An exciton moving across a magnetic field

An electron and a hole with mass ratio m_h/m_e = 1.5 have pseudomomentum K = 2 across a field B = 2, which puts their guiding centres K/B = 1 apart. In units with reduced mass and Coulomb coupling 1, their relative motion has H = ½(p + A)² + 0.48(x − 1)² + 0.48y² − 1/r, with A = (−0.2y, 0.2x, 0). Enclose E, the lowest level with odd parity under z → −z, in the 3D continuum.

Bounds, including intermediate ones, are rounded outwards (lower ones down, upper ones up). Gaps and percentages come from the printed numbers.

Expanded, H = H₀ − 1/r with H₀ = ½p² + ½ρ² − 0.96x + 0.2L_z + 0.48, where ρ² = x² + y². Its normal modes have Ω⁴ − 2.08Ω² + 0.9216 = 0, or Ω = 0.8 and 1.2, and motion along z is free. So its spectrum in the sector starts at E₀ = 1.

By the diamagnetic inequality in the half-space z > 0, 0.215(p + A)² − 1/r ≥ −0.125/0.43. The rest of H is at least 0.7484, so E ≥ 0.4577. Giving 0.205p² to the attraction puts its level n = 2 at −0.125/0.41. Then H₀ − 0.205p² has Ω⁴ − 1.26Ω² + 0.3025 = 0, or Ω = 0.568115 and 0.968115; and a classical minimum of −0.0143127, so it's at least 0.7538. Together, E ≥ 0.4489. From above, the trial function r e^(−λr) with nℓ, m = 2p, 0 has ⟨H⟩ = 0.5λ² − 0.5λ + 0.48 + 1.5/λ², and λ = 1.5 gives E ≤ 1.5217.

To prove E ≥ ε, show that H − ε has no negative eigenvalue. For a share t of the kinetic energy, write H − ε = [t(p² + λ²)/2 − 1/r] + W. The bracket is diagonal in the Sturmians, which are Coulomb functions with the common exponent λ and ⟨1/r⟩ = 1. Its entries are tλn − 1, with n = radial nodes + ℓ + 1, so only the first few are negative. If W ≥ 0, then W ≥ WP(PWP)⁻¹PW for any projector P (Aronszajn), and with P on a few Sturmians that leaves a finite matrix. For one function φ, with w = ⟨s, Wφ⟩ on each Sturmian s, the determinant changes sign, so that one negative eigenvalue is lifted, if ⟨φ, Wφ⟩ + Σw²/(tλn − 1) < 0. Sturmians left out of a table have w = 0.

Take t = 0.21, λ = 1.8 and ε = 0.53. Then H₀ − 0.105p² has Ω⁴ − 1.66Ω² + 0.5625 = 0, or Ω = 0.688819 and 1.08882; and a classical minimum of −0.005376, so it's at least 0.88344. That is at least ε + tλ²/2 = 0.8702, so W ≥ 0. For the single Sturmian φ with nℓ, m = 2p, 0, which L_z annihilates,
  Wφ = [2.844/r − 1.67 + ½ρ² − 0.96x]φ.
The table has each operator's element between s and φ at λ = 1. By scaling, w is their sum with the weights −1.67/1.8 ≈ −0.92778, 0.5/1.8³ ≈ 0.085734 and −0.96/1.8² ≈ −0.29630, plus 2.844 for s = φ.
s (nℓ, m) | overlap | ρ² | x | w | tλn − 1 | w²/(tλn − 1)
2p, 0 | 2 | 6 | 0 | 1.503 | −0.244 | −9.258
3p, 0 | −1 | −9 | 0 | 0.1562 | 0.134 | 0.1821
3d, 1 | 0 | 0 | −3√2/2 | 0.6285 | 0.134 | 2.948
3d, −1 | 0 | 0 | 3√2/2 | −0.6285 | 0.134 | 2.948
4p, 0 | 0 | 9√10/5 | 0 | 0.4880 | 0.512 | 0.4651
4d, 1 | 0 | 0 | √3/2 | −0.2566 | 0.512 | 0.1286
4d, −1 | 0 | 0 | −√3/2 | 0.2566 | 0.512 | 0.1286
4f, 0 | 0 | −12√10/5 | 0 | −0.6507 | 0.512 | 0.8270
5p, 0 | 0 | −3√5/5 | 0 | −0.1150 | 0.89 | 0.015
5f, 0 | 0 | 6√5/5 | 0 | 0.2300 | 0.89 | 0.05944
The last column and ⟨φ, Wφ⟩ = 1.503 add up to −0.053 < 0. That lifts the bracket's only negative entry, so E ≥ 0.53.

Now P takes all Sturmians with n ≤ N. The upper bound is Rayleigh–Ritz's in the same shells, with its own λ, and both are checked in interval arithmetic.
N | functions | λ | t | lower | upper | gap/binding | seconds, given λ
2 | 1 | 1.7 | 0.23 | 0.53 | 1.53 | 3.9 | 0.02
3 | 4 | 1.6 | 0.22 | 0.59 | 1.07 | 1.9 | 0.02
4 | 10 | 1.6 | 0.2 | 0.63 | 0.95 | 1.3 | 0.02
6 | 35 | 1.6 | 0.173 | 0.682 | 0.813 | 0.52 | 0.04
8 | 84 | 2 | 0.114 | 0.707 | 0.772 | 0.26 | 0.1
11 | 220 | 2.5 | 0.073 | 0.730 | 0.7514 | 0.084 | 0.2
15 | 560 | 2.5 | 0.07 | 0.7414 | 0.7462 | 0.019 | 2
The binding energy obeys 0.2538 ≤ E₀ − E ≤ 0.2586, and relative gaps use its lower end. The earlier lower bounds fall short of the best upper one by 114% (diamagnetic inequality), 117% (shared kinetic energy) and 85% (one-function projection).

Keeping only the lowest angular momenta, at N = 11 and the same λ, with t searched afresh:
max ℓ | its weight in ψ at N = 15 (uncertified) | lower | upper
1 | 0.5273 | 0.48 | 1.43
2 | 0.1889 | 0.58 | 1.01
3 | 0.1310 | 0.62 | 0.91
4 | 0.0758 | 0.668 | 0.828
5 | 0.0318 | 0.685 | 0.803

The best Ritz function's moments (uncertified), with the first trial's in brackets, are ⟨1/r⟩ ≈ 0.407 (0.750), ⟨x²⟩ ≈ 1.35 (0.667), ⟨y²⟩ ≈ 0.484 (0.667), ⟨z²⟩ ≈ 8.42 (2.00), ⟨x⟩ ≈ 0.926 (0) and ⟨L_z⟩ ≈ −0.171 (0).

Other levels, bounded the same way:
sector | level | lower | upper | level − E ≥ | ≤
even in z | 1 | 0.21310 | 0.21312 | −0.53310 | −0.52828

Varying K/B, which leaves E₀ the same:
K/B | binding at least | at most
0.1 | 0.2958 | 0.3007
0.6 | 0.2786 | 0.2844
1 | 0.2538 | 0.2586